Driven two-photon Jaynes–Cummings model: lowest level of a sector

A doublet (σz = ±1, σ₊ = σ₋† = |↑⟩⟨↓|) couples to an untruncated oscillator a. In units of a's quantum,
H = a†a + 0.5σz + 0.2(a²σ₊ + a†²σ₋) + 0.25(σ₊ + σ₋).
Enclose the lowest energy E among the states that H connects to |0,↓⟩ (no quanta).

Bounds are rounded outwards (lower ones down, upper ones up). Gaps, misses and percentage errors come from the printed numbers.

a²σ₊ annihilates |0,↓⟩, and σ₊ and a†²σ₋ alternately generate |0,↓⟩, |0,↑⟩, |2,↓⟩, |2,↑⟩, |4,↓⟩, …. In this chain d(n) = ⟨n|H|n⟩ and β(n) = ⟨n−1|H|n⟩², counting sites from 0.
|2j,↓⟩: d(2j) = 2j − 0.5, β(2j) = 0.04(2j)(2j−1).
|2j,↑⟩: d(2j+1) = 2j + 0.5, β(2j+1) = 0.0625.
Thus d = −0.5, 0.5, 1.5, 2.5, 3.5, 4.5, 5.5, 6.5, … and β = 0, 0.0625, 0.08, 0.0625, 0.48, 0.0625, 1.2, 0.0625, ….

For any weight q > 0, a link can lower the energy by at most qψ(n)² + (β/q)ψ(n−1)², by a completed square. So H ≥ diag R, with R(n) = d(n) − q(n) − β(n+1)/q(n+1) and q(0) = 0. The weights q(2j) = 2j and q(2j+1) = 1 give
R(2j) = 2j − 0.5 − 2j − 0.0625 = −0.5625,
R(2j+1) = 2j + 0.5 − 1 − 0.04(2j+1) = 1.92j − 0.54.
So R = −0.5625, −0.54, −0.5625, 1.38, −0.5625, … and E ≥ R(0) = −0.5625.

Now keep sites 0 to 3 exact. For the tail, q(2j) = 0.8(2j) and q(2j+1) = 2.5 give
R(2j) = 2j − 0.5 − 0.8(2j) − 0.025 = 0.4j − 0.525,
R(2j+1) = 2j + 0.5 − 2.5 − 0.05(2j+1) = 1.9j − 2.05.
Beyond site 3, R(n) ≥ R(4) = 0.275 ≥ x = −0.5613, so there the pivots of H − x, eliminated inwards by p(n) = d(n) − x − β(n+1)/p(n+1), are at least q(n). From q(4) = 3.2, rounding down:
p(3): 3.0613 − 0.48/3.2 → 2.9113
p(2): 2.0613 − 0.0625/2.9113 → 2.0398
p(1): 1.0613 − 0.08/2.0398 → 1.022
p(0): 0.0613 − 0.0625/1.022 → 0.0001
All are positive, so E ≥ −0.5613. The state ψ = (50, −12, 2) has Σψ² = 2648 and Σdψ² = −1250 + 72 + 6 = −1172, and the links subtract 2(600√0.0625 + 24√0.08) ≥ 313.57, so ⟨H⟩ ≤ (−1172 − 313.57)/2648 ≤ −0.561.

The coupling lowers the level by S = d(0) − E ≈ 0.0612. Each row is a separate certificate, whose pivots keep more digits than the worked ones.
last site kept | lower (pivots) | upper (chain cut there) | gap/S | time
1 | −0.5618 | −0.5590 | 0.046 | 2 ms
2 | −0.561163 | −0.561135 | 4.6e-4 | 2 ms
3 | −0.5611584 | −0.5611572 | 2.0e-5 | 2 ms
4 | −0.5611581395 | −0.5611581336 | 9.6e-8 | 3 ms

The bound −0.5625 misses by 2.2% of S, of which 95.7% is ⟨R⟩ − R(0) and 4.3% the dropped squares. Uncertified, ⟨a†a⟩ ≈ 0.00219 and ⟨σz⟩ ≈ −0.887.

Second-order perturbation theory about site 0 gives −0.5 − 0.0625/1 ≈ −0.56250, which is too low by 2.2% of S. Fourth order adds (0.0625/1²)(0.0625/1 − 0.08/2) ≈ 0.00141, and the sum, −0.56109, is too high by 0.11% of S.

With the couplings scaled by λ, new round weights, and the miss and S taken from each row's upper bound:
λ | bound from the least R | E | its miss/S
0.25 | −0.50625 | [−0.50391, −0.50390] | 60%
0.5 | −0.52500 | [−0.51554, −0.51553] | 61%
1.5 | −0.6875 | [−0.6342, −0.6341] | 40%
2 | −0.7500 | [−0.7312, −0.7311] | 8.2%
3 | −1.0625 | [−0.9832, −0.9831] | 16%